Exactly solvable pieces for the spin-1 Heisenberg model on the bilayer checkerboard lattice, J = (1, 1/4, 1/2)

Spins 1 sit on the infinite bilayer checkerboard lattice. Its 2D cell has four sites (A1 to A4), and A2(−1,0) is A2 shifted by (−1,0) cells. Each cell's 14 bonds form three symmetry classes:
class 1, J₁ = 1: A1–A2, A1–A2(−1,0), A1–A2(0,1), A1–A2(−1,1), A3–A4, A3–A4(1,0), A3–A4(0,−1), A3–A4(1,−1) (in a layer, making separate nets)
class 2, J₂ = 1/4: A1–A1(0,1), A2–A2(1,0), A3–A3(1,0), A4–A4(0,1) (in a layer, making chains)
class 3, J₃ = 1/2: A1–A4, A2–A3 (rungs, making dimers)
H = Σ J Sᵢ·Sⱼ counts each bond once, with ħ = 1. Bound the ground-state energy per site, e.

Decimal bounds are rounded outwards (lower ones down, upper ones up). Gaps and percentages come from the printed numbers.

Let cₖ be the mean of ⟨S·S⟩ over class k. The classes have 2, 1 and 1/2 bonds per site, so e = 2c₁ + (1/4)c₂ + (1/4)c₃. An operator inequality on a small piece, averaged over its symmetry copies, constrains c₁, c₂ and c₃ in any state. Minimizing e under such constraints gives a lower bound. A piece's sites are numbered as listed, and a sum of spins shares its letter with its quantum number.

Single bonds allow −2 ≤ c₁, c₂, c₃ ≤ 1, so e ≥ −5, with the optimum c = (−2, −2, −2).

Stars.
(a) On the four-arm star {A1, A2, A2(−1,0), A2(0,1), A2(−1,1)}, K = S₂+S₃+S₄+S₅ and T = S₁+K give S₁·K = (1/2)T(T+1) − (1/2)K(K+1) − 1, with minimum −5 at (K, T) = (4, 3) (next −4 at (3, 2), then −3 at (2, 1)). Its four bonds of class 1 give 4c₁ ≥ −5, which the last optimum's −8 violates.
(b) On the five-arm star {A1, A2, A4, A2(−1,0), A2(0,1), A2(−1,1)}, K = S₂+…+S₆ and T = S₁+K give S₁·K = (1/2)T(T+1) − (1/2)K(K+1) − 1, with minimum −6 at (K, T) = (5, 4) (next −5 at (4, 3), then −4 at (3, 2)). Its bonds 1–2, 1–4, 1–5, 1–6 (class 1) and 1–3 (class 3) give 4c₁ + c₃ ≥ −6, which the last optimum's −10 violates.
(c) On the six-arm star {A1, A2, A1(0,1), A1(0,−1), A2(−1,0), A2(0,1), A2(−1,1)}, K = S₂+…+S₇ and T = S₁+K give S₁·K = (1/2)T(T+1) − (1/2)K(K+1) − 1, with minimum −7 at (K, T) = (6, 5) (next −6 at (5, 4), then −5 at (4, 3)). Its bonds 1–2, 1–5, 1–6, 1–7 (class 1) and 1–3, 1–4 (class 2) give 4c₁ + 2c₂ ≥ −7, which the last optimum's −12 violates.
By (a), (b) and (c), e = (1/8)(4c₁) + (1/4)(4c₁ + c₃) + (1/8)(4c₁ + 2c₂) ≥ −5/8 − 3/2 − 7/8 = −3, now at c = (−5/4, −1, −1).

Simplices.
(d) On the tetrahedron {A1, A2, A1(0,−1), A2(−1,0)}, T = S₁+S₂+S₃+S₄ gives S₁·S₂ + S₁·S₃ + S₁·S₄ + S₂·S₃ + S₂·S₄ + S₃·S₄ = (1/2)T(T+1) − 4, with minimum −4 at T = 0 (next −3 at 1, then −1 at 2). Its bonds 1–2, 1–4, 2–3, 3–4 (class 1) and 1–3, 2–4 (class 2) give 4c₁ + 2c₂ ≥ −4, which the last optimum's −7 violates.
By (a), (b) and (d), e = (1/8)(4c₁) + (1/4)(4c₁ + c₃) + (1/8)(4c₁ + 2c₂) ≥ −5/8 − 3/2 − 1/2 = −21/8, now at c = (−5/4, 1/2, −1).

Complete multipartite pieces gain nothing, as c = (−5/4, 1/2, −1) still satisfies all 4 inequalities kept for these pieces, which aren't listed here.

Pieces with weighted inner bonds.
(e) On the bow tie {A1, A2, A2(−1,0), A2(0,1), A2(−1,1)}, K = S₂+S₃, L = S₄+S₅, M = K+L and T = S₁+M give 2S₁·M + S₄·S₅ + S₂·S₃ = T(T+1) − M(M+1) + (1/2)L(L+1) + (1/2)K(K+1) − 6, with minimum −8 at (K, L, M, T) = (1, 1, 2, 1), (1, 2, 3, 2) and (2, 2, 4, 3) (next −7 at (0, 1, 1, 0) and (0, 2, 2, 1)), up to swapping like groups of sites. Its bonds 1–2, 1–3, 1–4, 1–5 (class 1) and 2–3, 4–5 (class 2), counted with their weights, give 8c₁ + 2c₂ ≥ −8, which the last optimum's −9 violates.
By (b) and (e), e = (1/4)(4c₁ + c₃) + (1/8)(8c₁ + 2c₂) ≥ −3/2 − 1 = −5/2, now at c = (−5/4, 1, −1).

Trial states give upper bounds.
Put A2 and A4 down and A1 and A3 up in every cell. Then 8 of 8, 0 of 4 and 2 of 2 bonds are antiparallel, so c = (−1, 1, −1) and e ≤ −2.
On each antiparallel bond, with i up and j down, now apply exp(−2iθ SˣᵢSʸⱼ), and write s = sin θ, u = cos θ. These gates commute, and a partner of spin S shortens a site's mean spin by u^(2S). Summing 2S over a site's partners gives m = 10. With g = uᵐ⁻¹, a gated bond's ⟨S·S⟩ is multiplied by gᵢgⱼ + s(gᵢ + gⱼ), and any other's by u^(2S) for each partner that its ends don't share:
  c₁ = −u¹⁸ − 2su⁹
  c₂ = u¹²
  c₃ = −u¹⁸ − 2su⁹
At s = 0.11, c ≈ (−1.1045, 0.9296, −1.1045) and e ≤ −2.2527.

Each row keeps the pieces above it, except in the last column. Gaps run from the exact fractions above to the −2.2527 of the gated state, relative to its magnitude.
pieces added | inequalities kept for these pieces (the strongest for each left side) | e ≥ | gap | e ≥ from these and single bonds
single bonds | 6 | −5.0000 | 122% | −5.0000
stars | 16 | −3.0000 | 33% | −3.0000
simplices | 1 | −2.6250 | 17% | −3.2500
complete multipartite pieces | 4 | −2.6250 | 17% | −3.7500
pieces with weighted inner bonds | 90 | −2.5000 | 11% | −2.5000
The last column also rests on:
  2c₁ + 2c₂ ≥ −6, from equal weights on the square {A1, A2, A1(0,−1), A2(−1,0)} (opposite corners first)
  2c₁ + 2c₃ ≥ −6, from equal weights on the square {A1, A3, A2, A4} (opposite corners first)
  4c₁ ≥ −6, from equal weights on the square {A1, A1(1,0), A2, A2(0,1)} (opposite corners first)
  8c₁ + 2c₂ + 2c₃ ≥ −10, from weights 2 (1–2, 1–3, 1–4, 1–5, 1–6) and 1 (3–4, 5–6) on the 6-site piece {A1, A4, A2, A2(−1,0), A2(0,1), A2(−1,1)}
  for simplices, e = (3/4)(−c₂) + (1/4)c₃ + (1/2)(4c₁ + 2c₂) ≥ −3/4 − 1/2 − 2 = −13/4
  for complete multipartite pieces, e = (1/8)(2c₁ + 2c₂) + (1/8)(2c₁ + 2c₃) + (3/8)(4c₁) ≥ −3/4 − 3/4 − 9/4 = −15/4
  for pieces with weighted inner bonds, e = (1/4)(−c₂) + (1/8)(8c₁ + 2c₂) + (1/8)(8c₁ + 2c₂ + 2c₃) ≥ −1/4 − 1 − 5/4 = −5/2
Of the inequalities kept in all rows together, 102 aren't printed above, as no bound in the table needs them.

So −2.5000 ≤ e ≤ −2.2527. The gated state leaves slack 0.4775 in (b) and 1.0232 in (e). Multiplied by 1/4 and 1/8, that is 48% and 52% of the gap of 0.2473. With e ≤ −2.2527, single bonds and the lettered inequalities force −1.250 ≤ c₁ ≤ −0.835; c₂ ≥ −0.330; c₃ ≤ −0.010.

Varying J₃ alone also uses:
  8c₁ + 2c₂ + 2c₃ ≥ −10, as above
The bound is then a broken line:
J₃ | optimal c | e ≥
0 to 1 | (−5/4, 1, −1) | −9/4 − (1/2)J₃
1 to 2 | (−1, 1, −2) | −7/4 − J₃